12 repelling beads joined by 24 springs into a circulant graph

Classical beads a to l move in three dimensions. Each of the springs ab, ae, ah, ai, bc, bj, bl, cd, ch, cj, de, dk, dl, ef, eg, fg, fi, fl, gh, gk, hi, ij, jk, kl has the energy r²/2, and each of the 66 pairs of beads adds −ln r, r being their distance. Springs can cross. Enclose the lowest energy E₀.

Bounds are rounded outwards (lower ones down, upper ones up), the best c down, and energies in other dimensions up. Unless stated otherwise, gaps come from the printed bounds.

For any w > 0, −ln r ≥ m(w) − wr²/2 with m = (1 + ln w)/2, and equality at w = 1/r². Giving each pair a weight w leaves Σ m(w) plus a quadratic form in the positions, with the matrix Ω = L − L(w), where L is the springs' graph Laplacian and L(w) that of the weights. So Ω ⪰ 0 proves E₀ ≥ Σ m(w).

Equal weights. The degrees are 4, 4, 4, 4, 4, 4, 4, 4, 4, 4, 4, 4, and det(λ − L) = λ(λ − 2)²(λ − 4)³(λ − 6)²(λ² − 10λ + 22)². Its lowest nonzero root, 2, must cover the eigenvalue 12w of L(w), so w = 0.1666 (rounded down) and E₀ ≥ −26.15.

Paths. There are 24, 36, 6 pairs at graph distances D = 1, 2, 3. Try w = c/D². By Cauchy–Schwarz a pair's r² is at most D times the sum of r² along a shortest path, so it loads each spring there by c/D, shared equally among such paths. The loads, divided by c, are
ab ae bl cd ch de fi fl gh gk ij jk: 1 + 4/2 + 1/3 = 3.3333
ah ai bc bj cj dk dl ef eg fg hi kl: 1 + 2/2 + (1/2)/3 = 2.1667
Loads up to 1 keep Ω ⪰ 0, so c ≈ 0.3000. The unrounded c gives m ≈ −0.1020, −0.7951, −1.2006 and E₀ ≥ −38.28. Testing Ω directly allows c = 0.4736, for −23.21.

Free weights. E is convex in the Gram matrix of the beads, so its minimum in 11 dimensions is easy to find, and its unrounded distances give the best w, here rounded down.
pairs | D | r | w | m | r in 3D
ab ae bl cd ch de fi fl gh gk ij jk | 1 | 1.957 | 0.26 | −0.1735 | 1.79–2.18
ah ai bc bj cj dk dl ef eg fg hi kl | 1 | 1.292 | 0.599 | 0.2438 | 0.95–1.54
ac af bd bi ck dg eh el fk gi hj jl | 2 | 2.190 | 0.208 | −0.2851 | 1.63–2.45
ad al be bf ce cg dh fj gj hk ik il | 2 | 2.814 | 0.126 | −0.5357 | 2.19–3.06
ag aj bh bk ci cl df dj ei ek fh gl | 2 | 2.400 | 0.173 | −0.3772 | 1.99–2.74
ak bg cf di ej hl | 3 | 3.097 | 0.104 | −0.6317 | 2.67–3.61
Ω has the diagonal 1.164, 1.164, 1.164, 1.164, 1.164, 1.164, 1.164, 1.164, 1.164, 1.164, 1.164, 1.164, and exact elimination finds only the positive pivots 1.16, 0.694, 1.02, 0.616, 0.197, 0.952, 0.564, 0.02, 0.02, 0.02, 0.01. So E₀ ≥ −17.33. Weights of 14 digits (0.01 s) give −17.24, and with the best of 150 descents in 3D,
−17.24 ≤ E₀ ≤ −15.93.

Relative to the spring energy, which the virial theorem fixes at 33, the gap is 31% with equal weights, 68% with paths, 22% with the best c and 4.0% with free weights. The relaxed optimum spans 4 dimensions (numerically), with Σx² = 11.0, 11.0, 3.34, 3.34 along its principal axes. The trial has Σx² = 12.7, 12.2, 4.34. Of the gap, from unrounded values, 2.2% is the quadratic form Ω, and the tangents lose 97.8%, led by the rows of ac (29.7%), ah (29.1%) and ag (15.7%). The best energies found in 1D (1.46) and in 2D (−13.57) obey the same bound.